Two electrons in an oblate quantum dot

Two electrons in a trap with frequencies 1, 1 and 1.8 have the relative Hamiltonian H = p² + ¼[x² + y² + 3.24z²] + λ/r on ℝ³, in oscillator units, with λ = 14. E₁ ≤ E₂ ≤ … are its singlet levels that are even in z, with angular momentum 0 about that axis.

Bounds, including ρ, are rounded outwards (lower ones down, upper ones up). Gaps come from the printed numbers.

At λ = 0, the levels 1.8(i + ½) + (j + 1), with i even and j = 0, 2, …, begin with 1.9 at (0, 0), 3.9 at (0, 2), 5.5 at (2, 0), 5.9 at (0, 4), 7.5 at (2, 2), 7.9 at (0, 6), 9.1 at (4, 0), 9.5 at (2, 4), 9.9 at (0, 8) and 11.1 at (4, 2). The tangent 14/r ≥ 21/3.09 − 7r²/3.09³ takes 0.9490 off each squared trap frequency, leaving modes 1.5136 and 0.2258. So E₁ ≥ 7.778 from 6.7961 + 0.5 × 1.5136 + 1 × 0.2258 and E₂ ≥ 8.230 from 6.7961 + 0.5 × 1.5136 + 3 × 0.2258.

Trial functions are rᵏ Y(l, m = 0) exp(−0.325r²), with θ the angle from the z axis and |l| ≤ k ≤ D. H sends rᵏ to [l(l + 1) − k(k + 1)]rᵏ⁻² + λrᵏ⁻¹ + (1.3k + 1.95)rᵏ + (−0.1725 + 0.56 cos²θ)rᵏ⁺², and between l = 0, 2 and 4, cos²θ has diagonal 1/3, 11/21, 39/77 and couplings √(4/45) and √(16/245).

Levels rise with λ, and if Eₙ₊₁ ≥ ρ, a state with mean η < ρ and variance σ² proves Eₙ ≥ η − σ²/(ρ − η). So start from E₁₀ ≥ 11.1, and raise λ while the Ritz value of E₉ (D = 28) stays under that.
λ | Ritz values just below η | η − σ²/(ρ − η) | from here on
2.5 | 8.54, 9.08, 10.23, 10.46 | 10.9989 − (4.4×10⁻¹¹)/(11.1 − 10.9989) | E₉ ≥ 10.998
3.75 | 7.86, 9.02, 9.66, 10.71 | 10.9508 − (3.1×10⁻¹²)/(10.998 − 10.9508) | E₈ ≥ 10.95
4.25 | 7.58, 8.10, 9.21, 9.88 | 10.8852 − (9.7×10⁻¹³)/(10.95 − 10.8852) | E₇ ≥ 10.885
6.5 | 7.29, 8.52, 9.10, 10.03 | 10.8392 − (6.6×10⁻¹²)/(10.885 − 10.8392) | E₆ ≥ 10.839
8.5 | 6.52, 8.13, 9.31, 9.91 | 10.7439 − (6.0×10⁻¹³)/(10.839 − 10.7439) | E₅ ≥ 10.743
10.5 | 7.28, 8.90, 10.07 | 10.6644 − (7.6×10⁻¹³)/(10.743 − 10.6644) | E₄ ≥ 10.664
12 | 7.82, 9.45 | 10.6175 − (9.9×10⁻¹⁴)/(10.664 − 10.6175) | E₃ ≥ 10.617

At λ = 14, take ρ = 10.617. On the lowest two Ritz vectors, each negative eigenvalue μ of H − ρ against (H − ρ)² gives one of Lehmann's lower bounds ρ + 1/μ, from E₂ down. E₁'s gap is relative to its Coulomb shift 6.60.
D | functions | E₂ | E₁ | σ² for E₁ | gap | time
4 | 9 | [8.53, 10.90] | ≤ 8.615 | 0.84 | – | 8 ms
6 | 16 | [8.54, 10.30] | [6.48, 8.51] | 0.11 | 31% | 10 ms
8 | 25 | [9.74, 10.17] | [8.4920, 8.4978] | 0.0092 | 0.088% | 20 ms
12 | 49 | [10.1427, 10.1461] | [8.496880, 8.496898] | 3.4×10⁻⁵ | 0.00027% | 30 ms
16 | 81 | [10.145872, 10.145886] | [8.496894594, 8.496894634] | 8.2×10⁻⁸ | 6.1×10⁻⁷% | 50 ms
Neither 3.9 nor 8.230 could have served as Temple's ρ for E₁. E₁'s trial state has weights 0.6473, 0.2997, 0.0479, 0.0047, 0.0003 in l = 0, 2, 4, 6, 8, and under 0.0001 in each other l.